Magnetization steps of spins 1/2 on an 11-site fragment of the face-centred cubic lattice

All 11 sites have spin s = 1/2. H = Σ J Sᵢ·Sⱼ over 20 bonds:
J = 1 on 1–2, 1–3, 1–4, 1–5, 2–4, 2–6, 2–8, 3–5, 3–7, 3–9, 4–6, 4–10, 5–7, 5–11, 6–8, 6–10, 7–9, 7–11, 8–10, 9–11
Bound the lowest energy E(S) of each total spin. With M the total Sᶻ, which M are provably the ground state's in H − hM?

Bounds on E(S) are rounded outwards (lower ones down, upper ones up). Gaps, steps and percentages come from the printed numbers.

The polarized state has E(11/2) = 20×0.25 = 5. A magnon Σ uᵢS⁻ᵢ lowers this by ε if εuᵢ = Σⱼ J sⱼ(uᵢ − uⱼ). Here Σⱼ J sⱼ is 2 on {1…7} and 1.5 on {8,9,10,11}, which leads to ε(ε − 3)(ε² − (7/2)ε + 11/4)(ε² − (9/2)ε + 19/4)²(ε³ − (9/2)ε² + (21/4)ε − 3/4) = 0. The largest ε is 3. Magnons are bosons whose hard cores and SᶻSᶻ repulsion (J > 0) only raise the energy, so E(11/2 − k) ≥ 5 − 3k, and ε is the saturation field. A mode with this ε has u = 2 on {1}, 1 on {6,7} and −1 on {2,3,4,5}, and 0 elsewhere.

For S = 3/2, split H − (1/4)M into solvable pieces, whose minima add up to a lower bound. S(A) sums the spins on the sites A, and a ⊗ b → c gives the sizes of two spins and of their sum. M′ is a piece's own M:
  (1/4) S₈·S₁₀ − (1/4)M′ is least at 1/2 ⊗ 1/2 → 0: (1/4)×(−3/4) − (1/4)×0 = −3/16; likewise S₉·S₁₁
  (1/4) S₈·S(2,10) is least at 1/2 ⊗ 1 → 1/2: (1/4)×(−1) = −1/4; likewise S₉·S(3,11), S₁₀·S(4,8) and S₁₁·S(5,9)
  (7/16) S(1,2,4)² is least at spin 1/2: (7/16)×(3/4) = 21/64; likewise S(1,3,5)²
  (1/16) S(2,4,6)² − (1/8)M′ is least at spin 1/2: (1/16)×(3/4) − (1/8)×(1/2) = −1/64; likewise S(3,5,7)²
  (3/8) S(2,6,8)² is least at spin 1/2: (3/8)×(3/4) = 9/32; likewise S(3,7,9)², S(4,6,10)² and S(5,7,11)²
  (1/8) S(6,8,10)² is least at spin 1/2: (1/8)×(3/4) = 3/32; likewise S(7,9,11)²
  (1/8) S(1,6)·S(2,4) − (1/8)M′ is least at 1 ⊗ 1 → 0: (1/8)×(−2) − (1/8)×0 = −1/4; likewise S(1,7)·S(3,5)
Bonds in several pieces get their full J: 7/8 + 1/8 = 1 on 1–2, 2–4; 3/4 + 2×1/8 = 1 on 2–6; 3/4 + 1/4 = 1 on 2–8, 6–8; 4×1/4 = 1 on 8–10 (and bonds equivalent by symmetry). The pieces' fields total 2×1/8 = 1/4 on 1…7; 1/4 on 8, 9, 10, 11. Subtract the squares' s(s+1) terms, 99/16. The sum is −2×3/16 − 4×1/4 + 2×21/64 − 2×1/64 + 4×9/32 + 2×3/32 − 2×1/4 − 99/16 = −49/8, so at M = S, E(S) ≥ −49/8 + (1/4)S.

A moment bound minimizes ⟨H⟩ requiring only ⟨O†O⟩ ≥ 0 for spin polynomials O of a given degree (at degree 3, scalars and vectors on connected sites), and that S² acts as S(S+1) in the moments used. From degree 2 it also uses two facts about a sector's lowest state: ⟨[H, Sᵢ·Sⱼ×Sₖ]⟩ = 0, and ⟨[O, [H, O]]⟩ ≥ 0 for O = Σ c Sᵢ·Sⱼ. At S = 3/2 the sizes are 15 (<0.1 s), 188 (0.2 s) and 603 (0.6 s) moments. Certified bounds on E(S), with the pieces retuned for each S:
S | multiplets | magnons ≥ | pieces ≥ | degree 1 ≥ | degree 2 ≥ | degree 3 ≥ | trial ≤
9/2 | 10 | 2.000 | 2.000 | −1.876 | 1.968 | 1.999 | 2.000
7/2 | 44 | −1.000 | −1.000 | −4.126 | −0.648 | −0.619 | −0.618
5/2 | 110 | −4.000 | −3.963 | −5.876 | −2.679 | −2.540 | −2.521
3/2 | 165 | −7.000 | −5.750 | −7.122 | −4.187 | −4.159 | −4.156
1/2 | 132 | −10.000 | −5.834 | −7.851 | −4.988 | −4.960 | −4.959

Relative to the spectrum's width, about 5 + 4.959 = 9.959, the worst gaps to the trial energies are 51% for magnons (at S = 1/2), 16% for pieces (at S = 3/2), 39% for degree 1 (at S = 9/2), 1.6% for degree 2 (at S = 5/2) and 0.19% for degree 3 (at S = 5/2).

M = S is lowest wherever its trial energy − hS is below the lower bound − hS′ of every other spin S′. That proves these steps below saturation:
  M = 1/2 between h = 0 and −4.159 + 4.959 = 0.8
  M = 3/2 between h = −4.156 + 4.96 = 0.804 and −2.54 + 4.156 = 1.616
  M = 5/2 between h = −2.521 + 4.159 = 1.638 and −0.619 + 2.521 = 1.902
  M = 7/2 between h = −0.618 + 2.54 = 1.922 and 2 + 0.618 = 2.618
  M = 9/2 between h = 2 + 0.619 = 2.619 and 5 − 2 = 3
The widest of these, at 3/11 of the full M, spans 27% of the saturation field.